Ground state of a quantum graph with one independent loop and five Dirichlet ends

The wires are AB, AC, AD, BF, CE, EF, EG, BO, CO, DO, DO, FO of length 1. On each, the Hamiltonian is −d²/dx². At an end marked O, ψ = 0. At the vertices A to G, ψ is continuous and its outgoing slopes add up to zero. Bound the lowest level λ₁.

Bounds are rounded outwards (lower ones down, upper ones up), and the tabulated energies are rounded up. Gaps come from the printed bounds.

The total length is 12, and cutting EG would isolate a part from O, so rearrangement onto an interval with one free end gives λ₁ ≥ π²/576 ≥ 0.0171.

The torsion function w solves −w″ = 1. Its vertex values, named after the vertices, obey Σ(own − neighbour's)/ℓ = Σℓ/2, summed over a vertex's wires, of lengths ℓ:

6A − 2B − 2C − 2D = 3
−2A + 6B − 2F = 3
−2A + 6C − 2E = 3
−2A + 6D = 3
−2C + 6E − 2F − 2G = 3
−2B − 2E + 6F = 3
−2E + 2G = 1

So (A, B, C, D, E, F, G) = (819, 699, 817, 440, 1131, 777, 1298)/334.

wire | ℓ | w, with x from the first end | maximum | ∫w | ∫w²
AB | 1 | 819/334 + 47x/334 − x²/2 | 2.462 at x = 47/334 | 2.3558 | 5.56188
AC | 1 | 819/334 + 165x/334 − x²/2 | 2.574 at x = 165/334 | 2.5324 | 6.41462
AD | 1 | 819/334 − 106x/167 − x²/2 | 2.452 at A | 1.9681 | 3.98197
BF | 1 | 699/334 + 245x/334 − x²/2 | 2.362 at x = 245/334 | 2.2929 | 5.26339
CE | 1 | 817/334 + 481x/334 − x²/2 | 3.386 at E | 2.9995 | 9.07205
EF | 1 | 1131/334 − 187x/334 − x²/2 | 3.386 at E | 2.9396 | 8.73637
EG | 1 | 1131/334 + x − x²/2 | 3.886 at G | 3.7196 | 13.85736
BO | 1 | 699/334 − 266x/167 − x²/2 | 2.093 at B | 1.1297 | 1.64269
CO | 1 | 817/334 − 325x/167 − x²/2 | 2.446 at C | 1.3064 | 2.20666
DO | 1 | 220/167 − 273x/334 − x²/2 | 1.317 at D | 0.7420 | 0.69660
DO | 1 | 220/167 − 273x/334 − x²/2 | 1.317 at D | 0.7420 | 0.69660
FO | 1 | 777/334 − 305x/167 − x²/2 | 2.326 at F | 1.2465 | 2.00616

For a positive function, the least value of −w″/w is a lower bound (Barta), so λ₁ ≥ 1/max w ≥ 0.2573. As a trial state, w gives λ₁ ≤ ∫w/∫w² ≈ 23.975/60.136, at most 0.3987.

Grounding one more vertex (ψ = 0 there) gives a lowest level of at most λ₂. The new torsion function peaks at 3.016 for A, 28/9 for B, 2.292 for C, 11/3 for D, 1.682 for E, 2.362 for F and 2.052 for G. With E grounded it has A = 78/47, B = 129/94, C = 99/94, D = 99/94, F = 45/47, G = 1/2 and peaks on AB, so Barta gives λ₂ ≥ 0.594.

With more digits, the energy of w is 23.9746/60.1363 ≈ 0.39867, and its variance is 12/60.1363 − 0.39867² ≈ 0.04061. Temple's bound is 0.39867 − 0.04061/(0.594 − 0.39867), so λ₁ ≥ 0.1907, no better than Barta's 0.2573. Each further step solves −v″ = w and replaces w by v. The table gives its energy and variance, and Temple's bound both with λ₂ ≥ 0.594 and with λ₂ ≥ 1.06, which an exact count of levels proves.

step | upper | variance | lower, with 0.594 | with 1.06 | smaller gap/upper | time so far
1 | 0.3987 | 0.04061 | 0.1907 | 0.3372 | 15% | <1 ms
2 | 0.3816 | 0.00145 | 0.3747 | 0.3794 | 0.58% | 2 ms
3 | 0.37982 | 0.0001715 | 0.37901 | 0.37956 | 0.068% | 3 ms
4 | 0.379598 | 2.2×10⁻⁵ | 0.379495 | 0.379565 | 0.0087% | 6 ms